A wire network of six cells at flux 1/8 per square

· 1 1 · ·
1 1 1 2 2
1 3 4 5 2
· 3 6 · ·

Equal digits mark the unit squares of one cell, and thin wires follow the cells' outlines. With f = 1/8 flux quanta per square, bound the lowest eigenvalue λ of (−i d/ds − a)², where a is the vector potential along a wire and junctions are Kirchhoff. In a superconductor, λ sets the Little–Parks shift of Tc.

Bounds are rounded outwards (lower ones down, upper ones up). Percentages come from the printed bounds.

From the picture's lower left corner, the junctions are at A(3, 3), B(2, 2), C(3, 2), D(1, 1), E(2, 1), F(3, 1), G(4, 1), H(2, 0). A ring of length P whose flux is δ from an integer costs at least (2πδ/P)². Share out each wire's kinetic energy among rings:

cells enclosed | wires | P | flux | level | share | share×level ≥
2 | AC AG CG | 8 | 3/8 | 9π²/1024 | 1/2 | 0.0433
4 | BC BE CF EF | 4 | 1/8 | π²/256 | 1/2 | 0.0192
3, 4 | BC BD CF DH EF EH | 8 | 3/8 | 9π²/1024 | 1/2 | 0.0433
1, 2, 4, 5, 6 | AD AG BD BE EH FG FH | 20 | 3/2 | π²/400 | 1/2 | 0.0123
1, 3, 4, 5, 6 | AC AD CG DH FG FH | 16 | 11/8 | 9π²/4096 | 1/2 | 0.0108

No wire's shares may exceed 1 in all, and each wire collects share×level from every ring through it. The phase θ is for later.

wire | cells beside it | ℓ | θ = 2πf∫x dy | share used | cost per probability
AC | 1, 2 | 1 | −3π/4 | 1 | 0.0433 + 0.0108 = 0.0541
AD | 1 | 8 | π/2 | 1 | 0.0123 + 0.0108 = 0.0231
AG | 2 | 5 | −5π/2 | 1 | 0.0433 + 0.0123 = 0.0556
BC | 1, 4 | 1 | 0 | 1 | 0.0192 + 0.0433 = 0.0625
BD | 1, 3 | 2 | −π/4 | 1 | 0.0433 + 0.0123 = 0.0556
BE | 3, 4 | 1 | −π/2 | 1 | 0.0192 + 0.0123 = 0.0315
CF | 4, 5 | 1 | −3π/4 | 1 | 0.0192 + 0.0433 = 0.0625
CG | 2, 5 | 2 | −π | 1 | 0.0433 + 0.0108 = 0.0541
DH | 3 | 2 | −π/4 | 1 | 0.0433 + 0.0108 = 0.0541
EF | 4, 6 | 1 | 0 | 1 | 0.0192 + 0.0433 = 0.0625
EH | 3, 6 | 1 | −π/2 | 1 | 0.0433 + 0.0123 = 0.0556
FG | 5 | 1 | 0 | 1 | 0.0123 + 0.0108 = 0.0231
FH | 6 | 2 | −3π/4 | 1 | 0.0123 + 0.0108 = 0.0231

The cheapest wire bounds the whole, so λ ≥ 0.0231, set by AD, FG and FH. From above, London's trial state has constant modulus. If its phase winds (1, 0, 0, 0, 0, 0) times around the cells, its loop currents 2πj obey Kirchhoff's equations, with lengths as resistances and winding − flux as the source:

12j₁ − j₂ − 2j₃ − j₄ = 1 − 3/4
−j₁ + 8j₂ − 2j₅ = −3/8
−2j₁ + 6j₃ − j₄ − j₆ = −1/4
−j₁ − j₃ + 4j₄ − j₅ − j₆ = −1/8
−2j₂ − j₄ + 4j₅ = −1/8
−j₃ − j₄ + 4j₆ = −1/8

Thus j ≈ (−0.004055, −0.069478, −0.069798, −0.089583, −0.088385, −0.071095), and Σj×(right side) ≈ 0.07362. Times 4π², over the total length 28, this gives λ ≤ 0.1039. The windings (1, 1, 0, 0, 0, 0) give the next-lowest value, 0.1158.

Solving on each wire gives an exact count. The levels below k² number Σ⌊kℓ/π⌋ plus the negative pivots of the Hermitian matrix with diagonal Σ cot kℓ and off-diagonals −Σexp(iθ)/sin kℓ.

Here every kℓ is below π, so only the pivots count.

k | pivots, A to H | count
0.2582 | 3.53, 9.33, 7.14, 1.85, 8.70, 7.63, 2.87, 0.013 | 0
0.2583 | 3.53, 9.33, 7.13, 1.85, 8.70, 7.62, 2.87, −0.0011 | 1

The count gives 0.066667 ≤ λ ≤ 0.066719. The rings reach 35% of that upper bound, and London's exceeds it by 56%.

The three methods at this and other fields:

flux f | rings' bound, best shares | λ | London's bound | windings
1/20 | 0.0255 | 0.0371 to 0.0372 | 0.0401 | (0, 0, 0, 0, 0, 0)
1/10 | 0.0318 | 0.0585 to 0.0586 | 0.0701 | (1, 0, 0, 0, 0, 0)
1/8 | 0.0242 | 0.066667 to 0.066719 | 0.104 | (1, 0, 0, 0, 0, 0)
1/5 | 0.0290 | 0.0706 to 0.0707 | 0.132 | (1, 1, 1, 0, 0, 0)
3/10 | 0.0267 | 0.0674 to 0.0675 | 0.157 | (2, 1, 1, 0, 0, 0)
2/5 | 0.0360 | 0.0796 to 0.0797 | 0.224 | (2, 1, 1, 1, 0, 0)
1/2 | 0.0454 | 0.0670 to 0.0671 | 0.220 | (3, 2, 1, 1, 0, 0)